Free energy of the Ising antiferromagnet on the rutile net with two types of bond

The infinite rutile net has sites A to F in each cell (x,y,z). With a bare letter meaning cell 0, the bonds of type 1 are the translates of A–D, A–D(0,0,−1), A–E, A–E(0,0,−1), B–F, B–F(0,0,−1), C–F and C–F(0,0,−1); those of type 2 are the translates of A–B(1,0,0), A–C(0,−1,0), D–F(1,−1,0) and E–F. Each site has a spin + or −, and δᵢⱼ is 1 for equal spins and 0 otherwise. The Boltzmann weight has a factor (5/6)^δᵢⱼ for each bond of type 1 and (1/8)^δᵢⱼ for each bond of type 2. Up to a shift of the energy's zero, that is H = −ΣJσᵢσⱼ with βJ₁ = −0.091 and βJ₂ = −1.040. Z sums these weights on a box of N sites with free boundaries. Bound p = lim (ln Z)/N, which is −βf per site.

Bounds are rounded outwards (lower ones down, upper ones up), and the gaps between them come from the printed numbers.

Give the states +, − independent probabilities (46/47, 1/47) on A and F; (1/11, 10/11) on B, C, D and E. By Gibbs–Bogoliubov, p is at least any state's entropy plus its mean log weight, here 0.2374 + 0.1444 ln(5/6) + 0.0722 ln(1/8), so p ≥ 0.0609.

Order the sites by z, then y, then x, then letter, and write the weight as a product of one factor W per site, which depends on that site and on a few earlier ones, its shield. Summing over the last site turns its W into a number R(shield), and so on backwards, so each site multiplies Z by between min R and max R. Moving a positive factor from some sites in one W to their translates in another leaves p unchanged, and can make R more even. Each site is numbered 0, and its shield 1, 2, … is the first k of its list, but always includes those before the semicolon, with which it interacts.
A: C(0,−1,0), E(0,0,−1), D(0,0,−1); F(1,−1,0), F(1,0,−1), A(−1,0,0), F(0,−1,0), F(0,0,−1), C(−1,0,0), C(1,−1,0)
B: A(−1,0,0), F(0,0,−1); A, C(−1,0,0), D(−1,0,0), E(−1,0,0), D(0,1,−1), E(0,1,−1), D(−1,1,−1), E(−1,1,−1)
C: F(0,0,−1); D(0,1,−1), E(0,1,−1), F(1,1,−1), B, A, C(−1,0,0), D(−1,0,0), E(−1,0,0), F(0,1,−1)
D: A, F(1,−1,0); F(0,−1,0), C, B, F(1,0,−1), C(1,−1,0), C(−1,0,0), D(−1,0,0), E(−1,0,0)
E: A; C, B, D, C(−1,0,0), F(0,−1,0), D(−1,0,0), E(−1,0,0), D(−1,1,−1), E(−1,1,−1)
F: E, C, B; C(−1,0,0), D(−1,0,0), E(−1,0,0), D(−1,1,−1), E(−1,1,−1), F(−1,0,0), F(−1,−1,0)
Shield states are listed up to reversing all spins.

With nothing moved, only the sites that interact with site 0 matter.
A: W = (5/6)^(δ₀₂ + δ₀₃) · (1/8)^δ₀₁, so R(+++) = 25/288 + 1 = 313/288, R(++−) = R(+−+) = 5/48 + 5/6 = 15/16, R(+−−) = 1/8 + 25/36 = 59/72.
B: W = (5/6)^δ₀₂ · (1/8)^δ₀₁, so R(++) = 5/48 + 1 = 53/48, R(+−) = 1/8 + 5/6 = 23/24.
C: W = (5/6)^δ₀₁, and R = 5/6 + 1 = 11/6 always.
D: W = (5/6)^δ₀₁ · (1/8)^δ₀₂, so R(++) = 5/48 + 1 = 53/48, R(+−) = 5/6 + 1/8 = 23/24.
E: W = (5/6)^δ₀₁, and R = 5/6 + 1 = 11/6 always.
F: W = (5/6)^(δ₀₂ + δ₀₃) · (1/8)^δ₀₁, so R(+++) = 25/288 + 1 = 313/288, R(++−) = R(+−+) = 5/48 + 5/6 = 15/16, R(+−−) = 1/8 + 25/36 = 59/72.
Hence 59/72 × 23/24 × 11/6 × 23/24 × 11/6 × 59/72 ≤ e^(6p) ≤ 313/288 × 53/48 × 11/6 × 53/48 × 11/6 × 313/288, and 0.121 ≤ p ≤ 0.263.

At k = 2, move factors from 1,3 of A to 0,2 of C and 1,2 of F to 0,2 of E.
A: W = (5/6)^(δ₀₂ + δ₀₃) · (1/8)^δ₀₁ · (6/7)^δ₁₃, so R(+++) = 25/336 + 6/7 = 313/336, R(++−) = 5/48 + 5/6 = 15/16, R(+−+) = 5/56 + 5/7 = 45/56, R(+−−) = 1/8 + 25/36 = 59/72.
B: W = (5/6)^δ₀₂ · (1/8)^δ₀₁, so R(++) = 5/48 + 1 = 53/48, R(+−) = 1/8 + 5/6 = 23/24.
C: W = (5/6)^δ₀₁ · (7/6)^δ₀₂, so R(++) = 35/36 + 1 = 71/36, R(+−) = 5/6 + 7/6 = 2.
D: W = (5/6)^δ₀₁ · (1/8)^δ₀₂, so R(++) = 5/48 + 1 = 53/48, R(+−) = 5/6 + 1/8 = 23/24.
E: W = (5/6)^δ₀₁ · (7/6)^δ₀₂, so R(++) = 35/36 + 1 = 71/36, R(+−) = 5/6 + 7/6 = 2.
F: W = (5/6)^(δ₀₂ + δ₀₃) · (1/8)^δ₀₁ · (6/7)^δ₁₂, so R(+++) = 25/336 + 6/7 = 313/336, R(++−) = 5/56 + 5/7 = 45/56, R(+−+) = 5/48 + 5/6 = 15/16, R(+−−) = 1/8 + 25/36 = 59/72.
Hence 45/56 × 23/24 × 71/36 × 23/24 × 71/36 × 45/56 ≤ e^(6p) ≤ 15/16 × 53/48 × 2 × 53/48 × 2 × 15/16, and 0.139 ≤ p ≤ 0.243.

At k = 3, move factors from 1,2 of A to 0,3 of C; 1,3 of A to 0,2 of C; 1,2 of F to 0,2 of E and 1,3 of F to 0,3 of E.
A: W = (5/6)^(δ₀₂ + δ₀₃) · (1/8)^δ₀₁ · (7/8)^(δ₁₂ + δ₁₃), so R(+++) = 0.0665 + 0.7656 = 0.8321, R(++−) = R(+−+) = 0.0911 + 0.7292 = 0.8203, R(+−−) = 0.1250 + 0.6944 = 0.8194.
B: W = (5/6)^δ₀₂ · (1/8)^δ₀₁, so R(+++) = R(++−) = 5/48 + 1 = 53/48, R(+−+) = R(+−−) = 1/8 + 5/6 = 23/24.
C: W = (5/6)^δ₀₁ · (8/7)^(δ₀₂ + δ₀₃), so R(+++) = 160/147 + 1 = 307/147, R(++−) = R(+−+) = 20/21 + 8/7 = 44/21, R(+−−) = 5/6 + 64/49 = 629/294.
D: W = (5/6)^δ₀₁ · (1/8)^δ₀₂, so R(+++) = R(++−) = 5/48 + 1 = 53/48, R(+−+) = R(+−−) = 5/6 + 1/8 = 23/24.
E: W = (5/6)^δ₀₁ · (8/7)^(δ₀₂ + δ₀₃), so R(+++) = 160/147 + 1 = 307/147, R(++−) = R(+−+) = 20/21 + 8/7 = 44/21, R(+−−) = 5/6 + 64/49 = 629/294.
F: W = (5/6)^(δ₀₂ + δ₀₃) · (1/8)^δ₀₁ · (7/8)^(δ₁₂ + δ₁₃), so R(+++) = 0.0665 + 0.7656 = 0.8321, R(++−) = R(+−+) = 0.0911 + 0.7292 = 0.8203, R(+−−) = 0.1250 + 0.6944 = 0.8194.
Hence, rounding outwards, 0.8194 × 23/24 × 307/147 × 23/24 × 307/147 × 0.8194 ≤ e^(6p) ≤ 0.8321 × 53/48 × 629/294 × 53/48 × 629/294 × 0.8321, and 0.164 ≤ p ≤ 0.226.

Next, arbitrary moved factors are optimized for each side separately, the lower one by a local search. The upper bound is then the Markov entropy decomposition, which replaces the entropy per site by that of a site given its shield. Gaps are relative to Δ = p + 0.1215, the gain over uniformly random states, which is 0.315 at the midpoint of the best bounds.
k | shield states | p ≥ | p ≤ | gap/Δ | time
1 | 14 | 0.151 | 0.263 | 36% | 0.1 s
2 | 16 | 0.160 | 0.242 | 26% | 0.1 s
3 | 24 | 0.171 | 0.223 | 17% | 0.2 s
4 | 48 | 0.174 | 0.216 | 13% | 0.2 s
6 | 192 | 0.1897 | 0.1991 | 3.0% | 0.4 s
8 | 768 | 0.1911 | 0.1969 | 1.8% | 1 s
10 | 3,072 | 0.1917 | 0.1960 | 1.4% | 8 s

The Bethe approximation, 0.1936, is not excluded by the bounds. At k = 6, the upper bound is 0.263 with nothing moved, no better with one-site factors and 0.1991 with pairs, as with all factors.

The local distribution that attains the k = 10 upper bound has, uncertified, ⟨δᵢⱼ⟩ = 0.430 on type 1 and ⟨δᵢⱼ⟩ = 0.109 on type 2, against 0.108 and 0.108 in the product state. With the weight (1/8)^(δᵢⱼ) changed to w^(δᵢⱼ), the bounds on p are these.
w | product state ≥ | k = 6 ≥ | k = 6 ≤
1/15 | 0.031 | 0.153 | 0.165
1/10 | 0.047 | 0.1745 | 0.1845
1/8 | 0.060 | 0.1897 | 0.1991
1/6 | 0.084 | 0.2144 | 0.2226
1/5 | 0.104 | 0.2335 | 0.2409
1/3 | 0.206 | 0.3048 | 0.3095